Bottom of the lowest band, from local energies, in a rhombohedral lattice with space group R3c

A particle in the infinite continuum has H = −∇² + V, where

V = −0.6 C₁ − 0.3 C₂
C₁ = sin(x − 2z) − sin(y + 2z) − sin(x − y + 2z)
C₂ = [sin(2x − y) − sin(x − 2y) − sin(x + y)] cos 3z

The coordinates are the phases bᵢ·r of the conventional cell's reciprocal basis, so ∇² = ∂x² + ∂x∂y + ∂y² + 0.25∂z², with energies in units of ħ²b₁²/2m. Reciprocal vectors G = (h, j, l) have integer entries with j + l − h divisible by 3, and |G|² = h² + hj + j² + 0.25l². Bound the least energy E₀, which is measured from V's mean.

Bounds and percentage ranges are rounded outwards (lower limits down, upper ones up). Percentages come from the printed numbers.

Term by term V ≥ −(0.6×3 + 0.3×3) = −2.7, and subdividing the cell proves V ≥ v = −1.81. To improve on E₀ ≥ −1.81, write H = (∇ + ∇S)†·(∇ + ∇S) + ε, with S real and periodic. Here ε = V + ∇²S − |∇S|² is the local energy of exp(−S). The first term is nonnegative and annihilates exp(−S), so min ε ≤ E₀ ≤ max ε (Barta).

Build S from C₁ and C₂. Each symmetrized wave C below has −∇²C = tC, so its coefficient in ∇Cᵢ·∇Cⱼ is that in CᵢCⱼ times (tᵢ + tⱼ − t)/2.

wave | t | size at most
C₁ | 2 | 3
C₂ | 5.25 | 3
C₃ = cos(2x − y) + cos(x − 2y) + cos(x + y) | 3 | 3
C₄ = cos(x + 4z) + cos(y − 4z) + cos(x − y − 4z) | 5 | 3
C₅ = cos(3x − 2y − z) − cos(3x − y + z) − cos(2x − 3y − z) + cos(2x + y + z) + cos(x − 3y + z) − cos(x + 2y − z) | 7.25 | 6
C₆ = cos(2x − 4z) + cos(2y + 4z) + cos(2x − 2y + 4z) | 8 | 3
C₇ = cos 3x + cos 3y + cos(3x − 3y) | 9 | 3
C₈ = cos 6z | 9 | 1
C₉ = cos(4x − 2y) + cos(2x − 4y) + cos(2x + 2y) | 12 | 3
C₁₀ = [cos(2x − y) + cos(x − 2y) + cos(x + y)] cos 6z | 12 | 3
C₁₁ = cos(3x − 2y + 5z) − cos(3x − y − 5z) − cos(2x − 3y + 5z) + cos(2x + y − 5z) + cos(x − 3y − 5z) − cos(x + 2y + 5z) | 13.25 | 6
C₁₂ = cos(3x + 6z) + cos(3y − 6z) + cos(3x − 3y − 6z) | 18 | 3
C₁₃ = cos(3x − 6z) + cos(3y + 6z) + cos(3x − 3y + 6z) | 18 | 3
C₁₄ = [cos(4x − 2y) + cos(2x − 4y) + cos(2x + 2y)] cos 6z | 21 | 3

C₁² = 3/2 + C₃ − C₄ − (1/2) C₆, so |∇C₁|² = 3 + (1/2) C₃ + (1/2) C₄ + C₆
C₁C₂ = (1/4) C₅ + (1/4) C₁₁, so ∇C₁·∇C₂ = −(3/4) C₁₁
C₂² = 3/4 − (1/2) C₃ + (1/2) C₇ + (3/4) C₈ − (1/4) C₉ − (1/2) C₁₀ + (1/4) C₁₂ + (1/4) C₁₃ − (1/4) C₁₄, so |∇C₂|² = 63/16 − (15/8) C₃ + (3/8) C₇ + (9/16) C₈ + (3/16) C₉ + (3/8) C₁₀ − (15/16) C₁₂ − (15/16) C₁₃ + (21/16) C₁₄

For S = s₁C₁ + s₂C₂, ε has mean −3 s₁² − 3.9375 s₂², and its terms include C₁ times −0.6 − 2 s₁ and C₂ times −0.3 − 5.25 s₂.

The coefficients −0.3 and −2/35 would make ∇²S cancel V. Tuned for a term-by-term estimate, S = −0.3 C₁ − 0.057 C₂ gives
ε = −0.2827929375 − 0.00075 C₂ − 0.038908125 C₃ − 0.045 C₄ − 0.09 C₆ − 0.001218375 C₇ − 0.0018275625 C₈ − 0.0006091875 C₉ − 0.001218375 C₁₀ + 0.02565 C₁₁ + 0.0030459375 C₁₂ + 0.0030459375 C₁₃ − 0.0042643125 C₁₄.
The waves add up to at most 0.7200 in size, so E₀ ≥ −1.003.

Tuned for the true minimum, S = −0.22 C₁ − 0.053 C₂ gives
ε = −0.1562604375 − 0.16 C₁ − 0.02175 C₂ − 0.018933125 C₃ − 0.0242 C₄ − 0.0484 C₆ − 0.001053375 C₇ − 0.0015800625 C₈ − 0.0005266875 C₉ − 0.001053375 C₁₀ + 0.01749 C₁₁ + 0.0026334375 C₁₂ + 0.0026334375 C₁₃ − 0.0036868125 C₁₄.
Subdivision proves −0.568 ≤ ε ≤ 0.49 everywhere.

Since min ε is concave in S, it can be maximized numerically, and then proved by subdivision. The listed waves join S in order of their terms' sizes in the last ε above. The shortfall is measured from the upper end of −0.2716 ≤ E₀ ≤ −0.2715, which Ritz's method and a Schur complement give in 484 fully symmetric functions (the ground state is positive, so it has that symmetry).

waves in S | rounded coefficients of C₁, C₂ | E₀ ≥ | relative shortfall | time
C₁ and C₂ | −0.22, −0.052 | −0.568 | 109% | 0.1 s
+ C₆, C₁₁ | −0.27, −0.057 | −0.419 | 54% | 0.3 s
+ C₃, C₄, C₁₄ | −0.28, −0.053 | −0.323 | 19% | 0.8 s
+ C₅, C₇, C₈, C₉, C₁₀, C₁₂, C₁₃ | −0.28, −0.054 | −0.317 | 17% | 0.9 s

Add one wave to C₁ and C₂ and optimize again, for six of the twelve others. C₃ with a rounded coefficient of −0.014 gives E₀ ≥ −0.451 (removing 39% of the shortfall), C₄ with −0.0092 gives −0.451 (39%) and C₆ with −0.010 gives −0.419 (50%). C₁₁, C₁₂ and C₁₄ each remove little or nothing.

Second-order perturbation theory gives −0.6²×(3/2)/2 − 0.3²×(3/4)/5.25 ≈ −0.28286, which is provably too low, by 4.1% to 4.2% of |E₀|.